Squares of differential operators for a quartic dispersion

(a) On the line, with p = −i d/dx, let H = p⁴ + 3px²p + 4p² + 4x⁴. Enclose E₀, the infimum of ⟨H⟩.
(b) As in (a), with H = p⁴ + 4px²p + 4p² + 4x⁴.

Bounds are rounded outwards (lower ones down, upper ones up). Gaps and percentages come from the rounded numbers as printed.

(a) H is real, so take ψ real. Products are reduced by parts: ∫fψψ′ = −½∫f′ψ², ∫fψ′ψ″ = −½∫f′ψ′² and ∫fψψ″ = ∫(½f″ψ² − fψ′²).

The squares
  ‖ψ″ − (3/2)x²ψ + (4/3)ψ‖² = ⟨p⁴ + 3px²p − (8/3)p² + (9/4)x⁴ − 4x² − 11/9⟩
  (7/4)‖x²ψ − (10/21)ψ‖² = ⟨(7/4)x⁴ − (5/3)x² + 25/63⟩
  (20/3)‖ψ′ + (9/10)xψ‖² = ⟨(20/3)p² + (27/5)x² − 6⟩
  (4/15)‖xψ‖² = ⟨(4/15)x²⟩
add up to ⟨H − 430/63⟩, so E₀ ≥ 430/63 > 6.825.

Mixing xψ′ into the squares does better:
  ‖ψ″ + 2x²ψ + (21/8)xψ′ + ψ‖² = ⟨p⁴ + (185/64)px²p − (37/8)p² + 4x⁴ − (47/4)x² + 19/8⟩
  (7/64)‖xψ′‖² = ⟨(7/64)px²p⟩
  (69/8)‖ψ′ + (80/69)xψ‖² = ⟨(69/8)p² + (800/69)x² − 10⟩
  (43/276)‖xψ‖² = ⟨(43/276)x²⟩
These add up to ⟨H − 61/8⟩, so E₀ ≥ 61/8 = 7.625.

The state e^(−5x²/8) has ⟨p⁴⟩ = 75/64, ⟨px²p⟩ = 3/4, ⟨p²⟩ = 5/8 and ⟨x⁴⟩ = 12/25, so E₀ ≤ 75/64 + 9/4 + 5/2 + 48/25 = 12547/1600 < 7.842.

So 7.625 ≤ E₀ ≤ 7.842, a gap of 3.4% of the height above the least value of H's Weyl symbol (6.29). Numerically (uncertified) E₀ ≈ 7.7937. On the same scale the lower bounds 6.825 and 7.625 miss it by 15% and 2.7%, and the upper by 0.77%.

(b) The squares
  ‖ψ″ − 2x²ψ + (8/5)ψ‖² = ⟨p⁴ + 4px²p − (16/5)p² + 4x⁴ − (32/5)x² − 36/25⟩
  (36/5)‖ψ′ + (11/12)xψ‖² = ⟨(36/5)p² + (121/20)x² − 33/5⟩
  (7/20)‖xψ‖² = ⟨(7/20)x²⟩
add up to ⟨H − 201/25⟩, so E₀ ≥ 201/25 = 8.04.

The state e^(−5x²/8) has ⟨p⁴⟩ = 75/64, ⟨px²p⟩ = 3/4, ⟨p²⟩ = 5/8 and ⟨x⁴⟩ = 12/25, so E₀ ≤ 75/64 + 3 + 5/2 + 48/25 = 13747/1600 < 8.592.

So 8.040 ≤ E₀ ≤ 8.592, a gap of 8.4% of the height above the least value of H's Weyl symbol (6.56). Numerically (uncertified) E₀ ≈ 8.5575. On the same scale the lower bound misses it by 7.9%, and the upper by 0.53%.